Driven Jaynes–Cummings model: lowest level of a sector

A doublet (σz = ±1, σ₊ = σ₋† = |↑⟩⟨↓|) couples to an untruncated oscillator a. In units of a's quantum,
H = a†a + 1.5σz + 0.8(aσ₊ + a†σ₋) + 0.5(σ₊ + σ₋).
Enclose the lowest energy E among the states that H connects to |0,↓⟩ (no quanta).

Bounds are rounded outwards (lower ones down, upper ones up). Gaps, misses and percentage errors come from the printed numbers.

aσ₊ annihilates |0,↓⟩, and σ₊ and a†σ₋ alternately generate |0,↓⟩, |0,↑⟩, |1,↓⟩, |1,↑⟩, |2,↓⟩, …. In this chain d(n) = ⟨n|H|n⟩ and β(n) = ⟨n−1|H|n⟩², counting sites from 0.
|j,↓⟩: d(2j) = j − 1.5, β(2j) = 0.64j.
|j,↑⟩: d(2j+1) = j + 1.5, β(2j+1) = 0.25.
Thus d = −1.5, 1.5, −0.5, 2.5, 0.5, 3.5, 1.5, 4.5, … and β = 0, 0.25, 0.64, 0.25, 1.28, 0.25, 1.92, 0.25, ….

For any weight q > 0, a link can lower the energy by at most qψ(n)² + (β/q)ψ(n−1)², by a completed square. So H ≥ diag R, with R(n) = d(n) − q(n) − β(n+1)/q(n+1) and q(0) = 0. The weights q(2j) = j and q(2j+1) = 2 give
R(2j) = j − 1.5 − j − 0.125 = −1.625,
R(2j+1) = j + 1.5 − 2 − 0.64 = j − 1.14.
So R = −1.625, −1.14, −1.625, −0.14, −1.625, … and E ≥ R(0) = −1.625.

Now keep sites 0 to 4 exact. For the tail, q(2j) = 0.8j and q(2j+1) = 2.5 give
R(2j) = j − 1.5 − 0.8j − 0.1 = 0.2j − 1.6,
R(2j+1) = j + 1.5 − 2.5 − 0.8 = j − 1.8.
Beyond site 4, R(n) ≥ R(6) = −1 ≥ x = −1.601, so there the pivots of H − x, eliminated inwards by p(n) = d(n) − x − β(n+1)/p(n+1), are at least q(n). From q(5) = 2.5, rounding down:
p(4): 2.101 − 0.25/2.5 → 2.001
p(3): 4.101 − 1.28/2.001 → 3.4613
p(2): 1.101 − 0.25/3.4613 → 1.0287
p(1): 3.101 − 0.64/1.0287 → 2.4788
p(0): 0.101 − 0.25/2.4788 → 0.0001
All are positive, so E ≥ −1.601. The state ψ = (100, −20, 16, −2, 1) has Σψ² = 10661 and Σdψ² = −15000 + 600 − 128 + 10 + 0.5 = −14517.5, and the links subtract 2(2000√0.25 + 320√0.64 + 32√0.25 + 2√1.28) ≥ 2548.5, so ⟨H⟩ ≤ (−14517.5 − 2548.5)/10661 ≤ −1.6007.

The coupling lowers the level by S = d(0) − E ≈ 0.101. Each row is a separate certificate, whose pivots keep more digits than the worked ones.
last site kept | lower (pivots) | upper (chain cut there) | gap/S | time
1 | −1.609 | −1.581 | 0.28 | 2 ms
2 | −1.6016 | −1.5993 | 0.023 | 2 ms
3 | −1.60095 | −1.60060 | 0.0035 | 2 ms
4 | −1.600861 | −1.600845 | 1.6e-4 | 2 ms
5 | −1.6008542 | −1.6008527 | 1.5e-5 | 2 ms
6 | −1.600853803 | −1.600853764 | 3.9e-7 | 2 ms

The bound −1.625 misses by 24% of S, of which 80% is ⟨R⟩ − R(0) and 20% the dropped squares. Uncertified, ⟨a†a⟩ ≈ 0.0238 and ⟨σz⟩ ≈ −0.923.

Second-order perturbation theory about site 0 gives −1.5 − 0.25/3 ≈ −1.5833, which is too high by 17% of S. Fourth order adds (0.25/3²)(0.25/3 − 0.64/1) ≈ −0.0155, and the sum, −1.5988, is too high by 2.0% of S.

With the couplings scaled by λ, new round weights, and the miss and S taken from each row's upper bound:
λ | bound from the least R | E | its miss/S
0.25 | −1.506250 | [−1.505270, −1.505269] | 19%
0.5 | −1.52500 | [−1.52184, −1.52183] | 15%
1.5 | −1.8750 | [−1.7856, −1.7855] | 31%
2 | −2.310 | [−2.140, −2.139] | 27%
3 | −5.01 | [−3.31, −3.30] | 95%